Choosing moments to bound the energy of divinyl ether in the Pariser–Parr–Pople model

The molecule is C₄H₆O, with the SMILES C=COC=C. Its five heavy atoms, numbered in that order, have one π orbital each, and the four bonds are 1–2–3–4–5. The Hamiltonian is H = −t Σ hᵢⱼ + Σ εᵢnᵢ + U Σ nᵢ↑nᵢ↓ + Σ Vᵢⱼ(nᵢ − zᵢ)(nⱼ − zⱼ), where hᵢⱼ = Σσ (c†ᵢσ cⱼσ + h.c.) hops along a bond. Here t = 2.4 eV and U = 8 eV. The site energy εᵢ is −10 eV on oxygen 3, and 0 elsewhere. The core charge zᵢ is 2 on atom 3, and 1 elsewhere. The geometry is idealized as flat, with bonds of 1.4 Å and 120° angles; 1–2–3–4 and 2–3–4–5 are trans. The last sum has each pair of atoms once. At r Å apart, Vᵢⱼ is the screened form U/(2√(1 + 0.6117r²)) rounded to 0.01 eV, which at the shortest distances gives 2.70 eV at 1.40 Å, 1.87 eV at 2.42 Å and 1.31 eV at 3.70 Å.

E₀ is the lowest energy of this finite lattice model with six π electrons. Which of 10 families of constraints raise a lower bound on it most cheaply?

Bounds are rounded outwards (lower ones down, upper ones up), and in the table of candidates, shares between 1.5% and 2% are rounded down. Unless stated otherwise, gaps and percentages come from the printed numbers.

The Hückel levels are −11.090, −2.400, −1.798, 2.400 and 2.888 eV, so six free electrons close a shell below a gap of 4.198 eV, at a total of −30.58 eV. With the interaction, the best determinant found, which breaks spin symmetry with |n↑ − n↓| up to 0.39, gives E₀ ≤ −17.80834 eV, and a numerical eigenvector of spin 0 over 100 determinants gives E₀ ≤ −19.01589 eV. Their difference, 1.20755 eV, serves as the correlation energy.

A ground state makes the matrix ⟨A†B⟩ positive semidefinite for A, B in any list of operators, and has ⟨A†(Σnᵢ − 6)⟩ = 0, so the least ⟨H⟩ under these conditions is a lower bound. The first list has 1, cᵢσ, nᵢ, nᵢ↑nᵢ↓, cᵢ↑cᵢ↓, the spins Sᵢ and their adjoints. Averaging over spin rotations and the symmetry (1↔5, 2↔4) leaves 46 unknown moments, and the bound is −22.80134 eV. No state has the optimal moments found. They make atom 1 empty, single and double with probabilities p₀ = 0.000, p₁ = 0.996 and p₂ = 0.004, for which Cauchy–Schwarz limits |⟨h₁₂⟩| to √(8p₁)(√p₀ + √p₂) = 0.18, yet they have 1.93.

At atom 2 the equations of motion are
  [c₂↑, H] = −2.4c₁↑ − 2.4c₃↑ + 8n₂↓c₂↑ + φc₂↑,
  [n₂↓c₂↑, H] = 8n₂↓c₂↑ + φn₂↓c₂↑ − 2.4(n₂↓c₁↑ − S⁻₂c₁↓ + c†₁↓c₂↑c₂↓) − 2.4(n₂↓c₃↑ − S⁻₂c₃↓ + c†₃↓c₂↑c₂↓),
where φ = 2.7(n₁ − 1) + 2.7(n₃ − 2) + 1.87(n₄ − 1) + 1.31(n₅ − 1) is the potential of the other atoms.
They suggest some of these 10 candidates, each taken together with adjoints, spin-rotated images and i ↔ j:
- Hubbard operators: nᵢ↓cᵢ↑ on the 5 atoms
- bond hops: c†ᵢσ cⱼσ′ on the 4 bonds
- spin-dressed electrons: Sᶻᵢcⱼ↑ + S⁻ᵢcⱼ↓ on the 4 bonds
- charge-dressed electrons: nᵢcⱼ↑ on the 4 bonds
- pair-dressed holes: c†ⱼ↓cᵢ↑cᵢ↓ on the 4 bonds
- spin twists: Sᵢ×Sⱼ on the 4 bonds
- assisted hops: Σσ (nᵢ,−σ − ½)c†ᵢσ cⱼσ on the 4 bonds
- distant spin dressings: Sᶻᵢcₖ↑ + S⁻ᵢcₖ↓ on the 3 pairs i, k two bonds apart
- distant hops: c†ᵢσ cₖσ′ on the 3 pairs i, k two bonds apart
- three-site operators: the spin-½ parts of c†cc, one factor per atom, on the 3 connected triples

Each round tries every candidate left. The table gives the share of the remaining gap that it closes, and in brackets the moments that it adds. Of those that close at least 2% and a third of the round's largest share, the best per added moment is kept. A row ends when its family is kept. We stop after six rounds. Figures for sets whose bounds aren't printed use unrounded values.

candidate | round 1 | round 2 | round 3 | round 4 | round 5 | round 6
Hubbard operators | 92% (16)
bond hops | 95% (36) | 62% (32)
spin-dressed electrons | 0% (31) | 37% (37) | 63% (32) | 51% (26)
charge-dressed electrons | 82% (31) | 66% (37) | 43% (32) | 24% (26) | 39% (41) | 52% (56)
pair-dressed holes | 89% (28) | 23% (36) | 48% (32) | 38% (25) | 44% (40)
spin twists | 0% (4) | 0% (4) | 1% (10) | 1.5% (16) | 7% (10) | 7% (10)
assisted hops | 80% (63) | 30% (55) | 45% (68) | 68% (82) | 47% (76) | 50% (70)
distant spin dressings | 0% (21) | 19% (25) | 42% (20) | 27% (16) | 30% (28) | 37% (34)
distant hops | 1.7% (25) | 16% (22) | 69% (29)
three-site operators | 0% (76) | 19% (99) | 67% (76) | 64% (59) | 71% (100) | 74% (111)

round | added | moments | largest block | seconds for the kept set | E₀ ≥ | gap/correlation energy
1 | Hubbard operators | 62 | 6 | 0.07 | −19.30352 | 24%
2 | bond hops | 94 | 10 | 0.08 | −19.12414 | 9.0%
3 | distant hops | 123 | 13 | 0.09 | −19.04896 | 2.7%
4 | spin-dressed electrons | 149 | 13 | 0.1 | −19.03220 | 1.4%
5 | pair-dressed holes | 189 | 14 | 0.1 | −19.02508 | 0.76%
6 | distant spin dressings | 223 | 17 | 0.2 | −19.02165 | 0.48%

The spin-dressed electrons work together with the Hubbard operators: they raise the bound by under 0.001 eV in round 1, but by 0.105 eV in round 2. Once the Hubbard operators are in, the gain from bond hops falls from 3.601 eV to 0.17938 eV. Leaving one family out of the final set multiplies its gap by 1.90 (Hubbard operators), 14 (bond hops), 2.4 (distant hops), 2.3 (spin-dressed electrons), 1.98 (pair-dressed holes) and 1.60 (distant spin dressings).

Here are some uncertified moments of the optima found, beside the symmetry-averaged trial state's. Some spin correlations are left out.

moment | round 1 | round 2 | round 6 | trial state
⟨n₁⟩ | 1.068 | 1.064 | 1.064 | 1.063
⟨n₂⟩ | 1.023 | 1.014 | 1.008 | 1.008
⟨n₃⟩ | 1.816 | 1.843 | 1.856 | 1.857
⟨n₁↑n₁↓⟩ | 0.165 | 0.162 | 0.168 | 0.167
⟨n₂↑n₂↓⟩ | 0.158 | 0.153 | 0.151 | 0.151
⟨n₃↑n₃↓⟩ | 0.818 | 0.845 | 0.858 | 0.860
⟨h₁₂⟩ | 1.661 | 1.664 | 1.693 | 1.695
⟨h₂₃⟩ | 0.629 | 0.593 | 0.547 | 0.543
⟨S₁·S₂⟩ | – | – | −0.507 | −0.508
⟨S₂·S₃⟩ | – | – | −0.024 | −0.023

The mean occupations per one-electron orbital, each rounded on its own, are:

level | round 1 | round 2 | round 6 | trial state
−11.090 | 1.982 | 1.989 | 1.987 | 1.987
−2.400 | 1.926 | 1.914 | 1.890 | 1.891
−1.798 | 1.818 | 1.833 | 1.879 | 1.878
2.400 | 0.169 | 0.174 | 0.130 | 0.129
2.888 | 0.106 | 0.090 | 0.115 | 0.115

With the multipliers checked in interval arithmetic, the families kept give −19.02165 ≤ E₀ ≤ −19.01589 eV.